Six impenetrable particles of unequal masses

Point particles of masses 4, 6, 6, 4, 3 and 6 keep that order in a hard box of length 1. H = −Σ(1/mᵢ)∂ᵢ², and ψ vanishes at every contact, so this is a billiard in a 6-simplex. Bound its ground energy E, in units of π².

Bounds are rounded outwards (lower ones down, upper ones up). Percentages come from the printed bounds.

Equal masses m are free fermions with E = 91/m, and adding mass lowers E, so 91/6 ≤ E ≤ 91/3.

Let s₀, …, s₆ be the gaps. Their product φ is positive, and its local energy Hφ/φ, whose minimum is a lower bound (Barta), is 1/(2s₀s₁) + 1/(3s₁s₂) + 1/(3s₂s₃) + 1/(2s₃s₄) + 2/(3s₄s₅) + 1/(3s₅s₆). Apply AM–GM with the weights (8, 4, 5, 6, 7, 6)/36. The resulting monomial is least at s = (8, 12, 9, 11, 13, 13, 6)/72, so π²E ≥ 8×36³/(6⁶·8⁸·9⁹·11¹¹·12¹²·13²⁶·21⁷·24¹⁰·30⁵·32⁸·36⁶)^(1/36), or E ≥ 12.21.

Dropping the kinetic energy of every (k + 1)-th particle turns it into a wall that may stand anywhere. A block between walls costs e/length², and by Hölder the blocks together cost at least (Σ∛e)³. Unequal blocks are triangles and tetrahedra, certified by finite elements. Their e and all cube roots are rounded down.

k | frozen particles | blocks' masses and e | cost
1 | 1, 3, 5 | (6) 1/6; (4) 1/4; (6) 1/6 | (0.550 + 0.629 + 0.550)³ ≥ 5.168
1 | 2, 4, 6 | (4) 1/4; (6) 1/6; (3) 1/3 | (0.629 + 0.550 + 0.693)³ ≥ 6.560
2 | 1, 4 | (6, 6) 5/6; (3, 6) 1.214 | (0.941 + 1.066)³ ≥ 8.084
2 | 2, 5 | (4) 1/4; (6, 4) 1.031; (6) 1/6 | (0.629 + 1.010 + 0.550)³ ≥ 10.48
2 | 3, 6 | (4, 6) 1.031; (4, 3) 1.450 | (1.010 + 1.131)³ ≥ 9.814
3 | 1, 5 | (6, 6, 4) 2.713; (6) 1/6 | (1.394 + 0.550)³ ≥ 7.346
3 | 2, 6 | (4) 1/4; (6, 4, 3) 3.419 | (0.629 + 1.506)³ ≥ 9.731
3 | 3 | (4, 6) 1.031; (4, 3, 6) 3.381 | (1.010 + 1.500)³ ≥ 15.81
3 | 4 | (4, 6, 6) 2.713; (3, 6) 1.214 | (1.394 + 1.066)³ ≥ 14.88

Each particle moves in k of its k + 1 rows, so E ≥ 5.168 + 6.560 ≥ 11.72, E ≥ (8.084 + 10.48 + 9.814)/2 ≥ 14.18 and E ≥ (7.346 + 9.731 + 15.81 + 14.88)/3 ≥ 15.92. From above, try Πsᵃ, with a power a for each gap.

gap | adjacent Σ1/m | a | Σ(1/m)/(2a − 1) | mean s
s₀ | 1/4 | 5/4 | 1/6 | 3.5/26 = 0.135
s₁ | 1/4 + 1/6 = 5/12 | 3/2 | 5/24 | 4/26 = 0.154
s₂ | 1/6 + 1/6 = 1/3 | 5/4 | 2/9 | 3.5/26 = 0.135
s₃ | 1/6 + 1/4 = 5/12 | 3/2 | 5/24 | 4/26 = 0.154
s₄ | 1/4 + 1/3 = 7/12 | 3/2 | 7/24 | 4/26 = 0.154
s₅ | 1/3 + 1/6 = 1/2 | 3/2 | 1/4 | 4/26 = 0.154
s₆ | 1/6 | 1 | 1/6 | 3/26 = 0.115

With Σ(2a + 1) = 26 and the fourth column's sum, Dirichlet's integral gives π²E ≤ 25×24×(109/72)/4. A polynomial factor improves on it:

degree | terms | E ≤ | excess over 15.92 | time
0 | 1 | 23.01 | 45% | 4 ms
1 | 7 | 22.80 | 43% | 5 ms
2 | 28 | 21.10 | 33% | 6 ms
3 | 84 | 20.71 | 30% | 9 ms

So 15.92 ≤ E ≤ 20.71, where the lower bound is that of k = 3. The last trial state has the mean gaps (0.124, 0.148, 0.139, 0.152, 0.167, 0.159, 0.111).